Classical Heisenberg spins on the star lattice, with J₁, J₂, J₃ and J₆

The infinite star lattice has sites (0,−5), (−5,0), (5,0), (3,1), (1,3), (0,5), repeated with periods (4,4) and (−4,8), with metric R² = x² + xy + y². Each site has a classical unit vector S in three dimensions, and H = Σ J Sᵢ·Sⱼ, counting each pair once, with couplings labelled by symmetry class.

class | R² | example | pairs per site
1 | 3 | (5,0) to (3,1) | 1
2 | 4 | (3,1) to (1,3) | 1/2
3 | 13 | (5,0) to (1,3) | 2
6 | 28 | (5,0) to (−1,4) | 1

Bound the ground-state energy per site, E₀, for (J₁, J₂, J₃, J₆) = (−12, −5, 1, 1), (8, 3, 2, 2), (8, 1, 1, 1) and (10, 5, 4, 1).

Decimal bounds are rounded outwards (lower ones down, upper ones up). The field that saturates the spins is rounded up, and gaps come from the printed bounds.

The Luttinger–Tisza method relaxes |S| = 1 on every site to ⟨|S|²⟩ = 1 on average. The energy is then a quadratic form in Fourier modes, so E₀ ≥ min λ(k), where λ is the lowest eigenvalue of Λ = ½ Σ J e^(ik·r), summed over the separations r from one sublattice to another. Here k·r = ux + vy, and the sublattices are those of (1,3), (3,1), (0,5), (0,−5), (5,0) and (−5,0). The nonzero upper entries are
Λ₁₂ = (1/2)J₂ e^(i(2u−2v)) + (1/2)J₆(e^(i(−2u+6v)) + e^(i(−6u+2v)))
Λ₁₃ = (1/2)J₁ e^(i(−u+2v))
Λ₁₄ = (1/2)J₃(e^(i(3u−4v)) + e^(i(−u+4v)))
Λ₁₅ = (1/2)J₃(e^(i(4u−3v)) + e^(i(−4u+v)))
Λ₁₆ = (1/2)J₁ e^(i(−2u+v))
Λ₂₃ = (1/2)J₃(e^(i(u−4v)) + e^(i(−3u+4v)))
Λ₂₄ = (1/2)J₁ e^(i(u−2v))
Λ₂₅ = (1/2)J₁ e^(i(2u−v))
Λ₂₆ = (1/2)J₃(e^(i(4u−v)) + e^(i(−4u+3v)))
Λ₃₄ = (1/2)J₂ e^(2iv) + (1/2)J₆(e^(i(4u−6v)) + e^(i(−4u−2v)))
Λ₃₅ = (1/2)J₃(e^(i(u+3v)) + e^(i(−3u−v)))
Λ₃₆ = (1/2)J₁ e^(i(−u−v))
Λ₄₅ = (1/2)J₁ e^(i(u+v))
Λ₄₆ = (1/2)J₃(e^(i(3u+v)) + e^(i(−u−3v)))
Λ₅₆ = (1/2)J₂ e^(2iu) + (1/2)J₆(e^(i(−2u−4v)) + e^(i(−6u+4v)))

Symmetric points of the zone, with some exact eigenvalues, are:
k₁ = (0°, 0°): (2J₁ − J₂ − 4J₃ − 2J₆)/2, (2J₃ − J₁ − J₂ − 2J₆)/2 (×2), (J₂ + 2J₆ − J₁ − 2J₃)/2 (×2), (2J₁ + J₂ + 4J₃ + 2J₆)/2
k₂ = (30°, 0°): (J₂ − J₁ − 2J₃ − J₆)/2, (2J₃ + J₆ − J₁ − J₂)/2, and four more
k₃ = (30°, 15°): (J₂ − J₁ − 2J₃)/2, (2J₃ − J₁ − J₂)/2, and four more

For (−12, −5, 1, 1), in terms of each class's mean C = ⟨Sᵢ·Sⱼ⟩, the energy per site is E = −12C₁ − (5/2)C₂ + 2C₃ + C₆ ≥ −35/2. A squared sum of the spins a, b, c, … of a cluster is never negative, and averaging it over the cluster's symmetry images constrains these means. Brackets give the classes of its pairs. Elaborate squares can do better than simple ones, but are listed only where they match the best bound from λ.
On the 4-site cluster a (4,−1), b (5,0), c (3,1), d (1,3) [ab, ac, bc in class 1; cd in 2; ad, bd in 3], L₁ = ⟨|a + b − 2c + d|²⟩ = 7 − 6C₁ − 4C₂ + 4C₃ ≥ 0.
On the triangle a (5,0), b (3,1), c (−1,4) [ab in 1; bc in 3; ac in 6], ⟨|2a − b + c|²⟩ = 6 − 4C₁ − 2C₃ + 4C₆, so L₂ = 3 − 2C₁ − C₃ + 2C₆ ≥ 0. So E + 105/8 = (5/8)L₁ + (1/2)L₂ + (29/4)(1 − C₁) ≥ 0.
In floating point, λ = −25/2, −12.3408, −25/2 at the symmetric points. The least found is −12.5434, at k = (17°, 8.5°). A grid of N steps along each reciprocal period misses at most B(2π/N)²/8, where B sums bounds on Λ's second derivatives in those phases. With B = 143/36, the grids N = 8, 64, 8192 (refined only where needed, in interval arithmetic) have the least λ = −12.5418, −12.54343, −12.5434, and so prove E₀ ≥ −12.85, −12.5483, −12.5435, in 2 s.
Coplanar spins at azimuth k·r + φ on the site at r (one φ for each sublattice), with k = (46.8°, 23.4°), φ = (0°, 94.2°, 0°, 94.2°, 34.5°, 59.7°), all at polar angle 90° (as whenever none is given), have C = (0.98884, −0.67868, −0.76311, −0.83067) and E ≤ −12.5262. Noncoplanar spins, optimized in the 36-site cell with periods (12,−12), (12,12) (directions not listed), have C = (0.97950, −0.40513, −0.55362, −0.68475) and E ≤ −12.5331. So −12.5435 ≤ E₀ ≤ −12.5331. Relative to the size of the upper bound, the gaps were 40% (bonds), 4.7% (squares) and 0.083% (Luttinger–Tisza). The lower bound used only ⟨|S|²⟩ = 1, so it holds for every mode. The uniform mode has eigenvalue −23/2, so at magnetization M, E ≥ −12.5435 + 1.0435M², and a field h ≥ 2.09, which adds −hM, saturates the spins.

For (8, 3, 2, 2), E = 8C₁ + (3/2)C₂ + 4C₃ + 2C₆ ≥ −31/2.
On (4,−1), (5,0), (3,1) [all pairs in class 1], ⟨|a + b + c|²⟩ = 3 + 6C₁, so L₃ = 1 + 2C₁ ≥ 0.
On the sites of L₁, ⟨|a + b + c + d|²⟩ = 4 + 6C₁ + 2C₂ + 4C₃, so L₄ = 2 + 3C₁ + C₂ + 2C₃ ≥ 0.
On the sites of L₂, L₅ = ⟨|a + b + c|²⟩ = 3 + 2C₁ + 2C₃ + 2C₆ ≥ 0.
On the parallelogram a (5,0), b (3,1), c (1,3), d (−1,4) [ab, cd in 1; bc in 2; ac, bd in 3; ad in 6], ⟨|a + b + c + d|²⟩ = 4 + 4C₁ + 2C₂ + 4C₃ + 2C₆, so L₆ = 2 + 2C₁ + C₂ + 2C₃ + C₆ ≥ 0. So E + 25/4 = (7/4)L₃ + (1/2)L₄ + (1/2)L₅ + L₆ ≥ 0.
Here λ = −11/2, −11/2, −5.6789 at the symmetric points. The least found is −5.6789, at k₃. With B = 31/6, the grids N = 8, 64, 8192 each have the least λ = −5.6789, and so prove E₀ ≥ −6.08, −5.6852, −5.6790, in 0.3 s.
Coplanar spins with k = (0°, 0°), φ = (0°, 180°, −120°, 60°, −60°, 120°) have C = (−1/2, −1, 1/2, −1) and E = −11/2. Coplanar spins with k = (−15°, 15°), φ = (0°, 60°, 135°, −75°, −75°, 135°) and polar angles (90°, 90°, 41.8°, 138.2°, 41.8°, 138.2°) have C = (−0.481511, −1/3, 0.037156, −0.703823) and E ≤ −5.6111. Noncoplanar spins, optimized in the 24-site cell with periods (8,8), (−8,16) (directions not listed), have C = (−0.47638, 0.08808, −0.22798, −0.54404) and E ≤ −5.6789. So −5.6790 ≤ E₀ ≤ −5.6789. The gaps were 173% (bonds), 10% (squares) and 0.0018% (Luttinger–Tisza, all from the grid and rounding).

For (8, 1, 1, 1), E = 8C₁ + (1/2)C₂ + 2C₃ + C₆ ≥ −23/2.
On the sites of L₆, ⟨|2a + b + c + 2d|²⟩ = 10 + 8C₁ + 2C₂ + 8C₃ + 8C₆, so L₇ = 5 + 4C₁ + C₂ + 4C₃ + 4C₆ ≥ 0.
On the sites of L₁, ⟨|2a + 2b + c + d|²⟩ = 10 + 16C₁ + 2C₂ + 8C₃, so L₈ = 5 + 8C₁ + C₂ + 4C₃ ≥ 0. So E + 5 = (5/2)L₃ + (1/4)L₇ + (1/4)L₈ ≥ 0.
Here λ = −9/2, −5, −4.8523 at the symmetric points. The least found is −5, at k₂.
Coplanar spins with k = (−30°, 0°), φ = (0°, 60°, −150°, −150°, 0°, 60°) have C = (−1/2, 1, −1/2, −1/2) and E = −5. So E₀ = −5. The gaps were 130% (bonds) and 0 (squares).

For (10, 5, 4, 1), E = 10C₁ + (5/2)C₂ + 8C₃ + C₆ ≥ −43/2.
On (4,−1), (5,0), (1,3) [ab in 1; ac, bc in 3], L₉ = ⟨|a + b + c|²⟩ = 3 + 2C₁ + 4C₃ ≥ 0. So E + 8 = 2L₄ + (1/4)L₇ + (1/4)L₈ + (1/2)L₉ ≥ 0.
Here λ = −11/2, −7, −7.2284 at the symmetric points. The least found is −7.2284, at k₃. With B = 245/36, the grids N = 8, 64, 8192 each have the least λ = −7.22842, and so prove E₀ ≥ −7.76, −7.2367, −7.2285, in 0.2 s.
Collinear spins with k = (30°, 15°), φ = (0°, 150°, 0°, 150°, −75°, −135°) have C = (−1/3, −1/3, −1/3, −1/3) and E = −43/6. Noncoplanar spins, optimized in the 24-site cell with periods (8,8), (−8,16) (directions not listed), have C = (−0.38982, −0.20755, −0.30189, −0.39623) and E ≤ −7.2284. So −7.2285 ≤ E₀ ≤ −7.2284. The gaps were 197% (bonds), 11% (squares) and 0.0014% (Luttinger–Tisza, all from the grid and rounding).